Bazley's projection for a perturbed oscillator in two dimensions

(a) A particle in two dimensions has H = −∇² + V with V = V₀ + P, V₀ = r² and P = 1/(2(r² + 1)) (ħ²/2m = 1). E₀ is its lowest energy. Bound E₀ from below using only matrix elements of 1/P.
(b) As in (a), with P = 12/(r² + 1).

Bounds are rounded outwards (lower ones down, upper ones up). Gaps and percentages come from the rounded numbers as printed.

(a) The ground state has no node, so work among radial states. Here ∇²ψ = ψ″ + ψ′/r, with weight r.

With V₀ alone the levels are eₙ = 4n + 2, so E₀ ≥ 2. As P > 0, Cauchy–Schwarz gives P ≥ Σ|φᵢ⟩(M⁻¹)ᵢⱼ⟨φⱼ| over the first few eigenfunctions, with Mᵢⱼ = (φᵢ, φⱼ/P). This leaves all other levels unmoved. Here 1/P = 2r² + 2. In units of ‖φ₀‖², integrals are averages over e^(−r²), with ⟨rⁿ⁺²⟩/⟨rⁿ⟩ = (n + 2)/2.

Start with φ₀ = e^(−r²/2):
  M₀₀ = ⟨2 + 2r²⟩ = 2 + 2 = 4
The lowest level moves to 2 + 1/4 = 9/4, which is under e₁ = 6 and so bounds E₀.

Add φ₁ = (1 − r²)e^(−r²/2), of energy 6 and squared norm 1:
  M₀₁ = ⟨2 − 2r⁴⟩ = 2 − 4 = −2
  M₁₁ = ⟨2 − 2r² − 2r⁴ + 2r⁶⟩ = 2 − 2 − 4 + 12 = 8
On this span the operator is diag(e) + M⁻¹diag(‖φ‖²) = [[16/7, 1/14], [1/14, 43/7]]. Its characteristic equation 28E² − 236E + 393 = 0 has no root below 2.284, which is under e₂ = 10 and so bounds E₀.

Add φ₂ = (1 − 2r² + r⁴/2)e^(−r²/2), of energy 10 and squared norm 1:
  M₀₂ = ⟨2 − 2r² − 3r⁴ + r⁶⟩ = 2 − 2 − 6 + 6 = 0
  M₁₂ = ⟨2 − 4r² − r⁴ + 4r⁶ − r⁸⟩ = 2 − 4 − 2 + 24 − 24 = −4
  M₂₂ = ⟨2 − 6r² + 2r⁴ + 6r⁶ − 7r⁸/2 + r¹⁰/2⟩ = 2 − 6 + 4 + 36 − 84 + 60 = 12
On this span the operator is diag(e) + M⁻¹diag(‖φ‖²) = [[39/17, 3/34, 1/34], [3/34, 105/17, 1/17], [1/34, 1/17, 687/68]]. Its characteristic equation 272E³ − 5052E² + 27128E − 38913 = 0 has no root below 2.292, which is under e₃ = 14 and so bounds E₀.

Upper bound. Take ψ = (1 + r²)φ with φ = e^(−r²), where the prefactor cancels the denominator of P. Averaging over the normalized φ², ⟨rⁿ⁺²⟩/⟨rⁿ⟩ = (n + 2)/4, so ⟨r²⟩ = 1/2, ⟨r⁴⟩ = 1/2 and ⟨r⁶⟩ = 3/4. Then
  norm = ⟨r⁴ + 2r² + 1⟩ = 1/2 + 1 + 1 = 5/2
  kinetic = ⟨4r⁶⟩ = 3
  potential = ⟨r⁶ + 2r⁴ + 3r²/2 + 1/2⟩ = 3/4 + 1 + 3/4 + 1/2 = 3
and E₀ ≤ (3 + 3)/(5/2) = 12/5 = 2.4.

So 2.292 ≤ E₀ ≤ 2.400, a gap of 36% of the shift that P causes (0.296). Numerically (uncertified) E₀ ≈ 2.2955. On the same scale the lower bounds 2.000, 2.250, 2.284 and 2.292 miss it by 100%, 15%, 3.9% and 1.2%, and the upper by 35%.

(b) With V₀ alone the levels are eₙ = 4n + 2, so E₀ ≥ 2. Here 1/P = r²/12 + 1/12.

Start with φ₀ = e^(−r²/2):
  M₀₀ = ⟨1/12 + r²/12⟩ = 1/12 + 1/12 = 1/6
The lowest level moves to 2 + 6 = 8, but e₁ = 6 stays put and caps the bound.

Add φ₁ = (1 − r²)e^(−r²/2), of energy 6 and squared norm 1:
  M₀₁ = ⟨1/12 − r⁴/12⟩ = 1/12 − 1/6 = −1/12
  M₁₁ = ⟨1/12 − r²/12 − r⁴/12 + r⁶/12⟩ = 1/12 − 1/12 − 1/6 + 1/2 = 1/3
On this span the operator is diag(e) + M⁻¹diag(‖φ‖²) = [[62/7, 12/7], [12/7, 66/7]]. Its characteristic equation 7E² − 128E + 564 = 0 has no root below 7.404, which is under e₂ = 10 and so bounds E₀.

Add φ₂ = (1 − 2r² + r⁴/2)e^(−r²/2), of energy 10 and squared norm 1:
  M₀₂ = ⟨1/12 − r²/12 − r⁴/8 + r⁶/24⟩ = 1/12 − 1/12 − 1/4 + 1/4 = 0
  M₁₂ = ⟨1/12 − r²/6 − r⁴/24 + r⁶/6 − r⁸/24⟩ = 1/12 − 1/6 − 1/12 + 1 − 1 = −1/6
  M₂₂ = ⟨1/12 − r²/4 + r⁴/12 + r⁶/4 − 7r⁸/48 + r¹⁰/48⟩ = 1/12 − 1/4 + 1/6 + 3/2 − 7/2 + 5/2 = 1/2
On this span the operator is diag(e) + M⁻¹diag(‖φ‖²) = [[154/17, 36/17, 12/17], [36/17, 174/17, 24/17], [12/17, 24/17, 212/17]]. Its characteristic equation 17E³ − 540E² + 5548E − 18384 = 0 has no root below 7.4302, which is under e₃ = 14 and so bounds E₀.

Upper bound. Take ψ = (1 + 3r²/2 + r⁴/2)φ with φ = e^(−7r²/12), where the prefactor cancels the denominator of P. Averaging over the normalized φ², ⟨rⁿ⁺²⟩/⟨rⁿ⟩ = 3(n + 2)/7, so ⟨r²⟩ = 6/7, ⟨r⁴⟩ = 72/49, ⟨r⁶⟩ = 1296/343, ⟨r⁸⟩ = 31104/2401 and ⟨r¹⁰⟩ = 933120/16807. Then
  norm = ⟨r⁸/4 + 3r⁶/2 + 13r⁴/4 + 3r² + 1⟩ = 7776/2401 + 1944/343 + 234/49 + 18/7 + 1 = 41425/2401
  kinetic = ⟨49r¹⁰/144 − 7r⁸/24 − 299r⁶/144 + 11r⁴/12 + 121r²/36⟩ = 6480/343 − 1296/343 − 2691/343 + 66/49 + 121/42 = 23659/2058
  potential = ⟨r¹⁰/4 + 3r⁸/2 + 25r⁶/4 + 18r⁴ + 25r² + 12⟩ = 233280/16807 + 46656/2401 + 8100/343 + 1296/49 + 150/7 + 12 = 1963134/16807
and E₀ ≤ (23659/2058 + 1963134/16807)/(41425/2401) < 7.4364.

So 7.4302 ≤ E₀ ≤ 7.4364, a gap of 0.11% of the shift that P causes (5.43). Numerically (uncertified) E₀ ≈ 7.43315. On the same scale the lower bounds 2.0000, 6.0000, 7.4040 and 7.4302 miss it by 100%, 26%, 0.54% and 0.054%, and the upper by 0.060%.